Rotational levels of ⁷⁴Ge¹H⁻ up to J = 20

For the ³Σ⁻ state of ⁷⁴Ge¹H⁻, with electron spin ignored, let ρ = r/(1.628 Å) > 0 be the scaled bond length and z = 1 − 1/ρ. At rotational quantum number J, in cm⁻¹,

H_J = 6.397(−d²/dρ² + J(J + 1)/ρ²) + V, V = 111800z² − 58000z³ − 74000z⁴ − 59000z⁵ + 380000z⁶.

The constant B = 6.397 belongs to the reduced mass 0.99427 u. V was fitted to CCSD(T)/def2-TZVPPD energies from 1.33 to 2.27 Å (rms error 3 cm⁻¹ about its unrounded minimum) and made to keep a single well outside that range; the rounded numbers define H_J.

Bound the lowest eigenvalue E(J) for J ≤ 20, and the rotational constant B₀ = 6.397⟨1/ρ²⟩ of the J = 0 state. All claims are about this model, not about experiment.

Bounds, including the coefficients of linear ones, the range of B₀'s percentage change and any figure marked "at least", are rounded outwards (lower ones down, upper ones up). Gaps and percentages come from the printed numbers.

By Sturm's theorem V ≥ 80550z² for all z < 1. The right side is Kratzer's potential, 80550/ρ² − 161100/ρ + 80550. Its 1/ρ² term joins the centrifugal one, leaving a Coulomb problem at any J. With g = 80550/6.397 = 12591.8399 and n = ½ + √(g + (J + ½)²),

E(J) ≥ 80550·(1 − g/n²).

At J = 0, n = 112.714482 and E ≥ 714; at J = 20, n = 114.570548 and E ≥ 3280. The curve 80000z², also under V and with its own g = 12505.8621, gives a lower bound β on the next level when n is raised by 1.

Trial functions ρ^p exp(−bρ) have rational moments. For J = 0 take p = 131.4 and b = 130, so that (262.8 − k)⟨zᵏ⁺¹⟩ = (2.8 − 2k)⟨zᵏ⟩ + k⟨zᵏ⁻¹⟩ and ⟨z⟩ = 0.0107, ⟨z²⟩ = 0.00385227, ⟨z³⟩ = 6.398×10⁻⁵, ⟨z⁴⟩ = 4.370×10⁻⁵, ⟨z⁵⟩ = 1.11×10⁻⁷ and ⟨z⁶⟩ = 8.44×10⁻⁷. The kinetic energy is 6.397·130²/261.8 = 412.946 and ⟨V⟩ = 430.683 − 3.711 − 3.233 − 0.007 + 0.321. The sum ε, rounded up below, is an upper bound, and with the variance σ² Temple's lower bound is ε − σ²/(β − ε).

J | Kratzer's bound | p | b | ε | σ² | β | Temple's bound
0 | 714 | 131.4 | 130 | 837.00 | 1250 | 2105 | 836.01
5 | 903 | 131.6 | 130 | 1025.26 | 1210 | 2289 | 1024.29
10 | 1402 | 131.2 | 129 | 1524.09 | 1250 | 2775 | 1523.08
15 | 2201 | 131.2 | 128 | 2324.82 | 1210 | 3552 | 2323.83
20 | 3280 | 130.5 | 126 | 3413.57 | 1260 | 4603 | 3412.50

At J = 20 the gap between the bounds, relative to the rotational energy 2577, is 5.2% with Kratzer's curve (200 ms) and 0.042% with Temple's (70 ms, given β). Mixing in the powers ρ^(p−2) to ρ^(p+2) gives [3413.30245, 3413.30277], or 1.2×10⁻⁵% (5 ms, given β, p and b), and with ρ^(p−4) to ρ^(p+4) the gap is 7.8×10⁻⁷% (7 ms). Those nine functions give 836.76168 ≤ E(0) ≤ 836.76169, 1025.02011 ≤ E(5) ≤ 1025.02012, 1523.84368 ≤ E(10) ≤ 1523.84369, 2324.56898 ≤ E(15) ≤ 2324.56899 and 3413.30270 ≤ E(20) ≤ 3413.30272.

H_J is linear in λ = J(J + 1), so E is a minimum of linear functions and concave in λ. It lies above the chord from λ = 0 to 420, and below the line given by the J = 0 trial function, whose ⟨1/ρ²⟩ is 260²/(262.8·261.8). For all 21 values of J at once,

836.76 + 6.13462λ ≤ E(J) ≤ 837 + 6.28533λ.

At J = 10 (λ = 110) this reads 1511.5682 ≤ E ≤ 1528.3863. The chord loses 12 there, against 120 for Kratzer's curve.

B₀ is the slope at λ = 0, so it lies between the slopes of the chords on either side. The operator is just as well defined for the unphysical λ = ±¼. Thirteen functions give E ≥ 835.190105 at λ = −¼, E ≤ 836.761683 at 0 and E ≥ 838.333214 at ¼, so 6.28612 ≤ B₀ ≤ 6.28632. Zero-point motion thus changes the rotational constant of ⁷⁴Ge¹H⁻ by −1.734% to −1.730%. Dunham's first-order estimate, with ω = 2√(6.397·111800) and a₁ = −58000/111800 − 2, is B + 3B²(1 + a₁)/ω = 6.286762, too high by at least 0.00044.

Concavity also makes the rigid rotor E(0) + B₀λ an upper bound. Its certified excess, beside the usual centrifugal estimate (6.397²/111800)λ², is:

J | excess | estimate
5 | [0.3251, 0.3312] | 0.32942
10 | [4.391, 4.414] | 4.4289
15 | [20.861, 20.910] | 21.083
20 | [63.629, 63.714] | 64.567

At J = 20 the estimate is too high by at least 0.85.

Gaps and ratios use the printed bounds unless stated. Intermediate decimals and uncertified values are each rounded from full precision.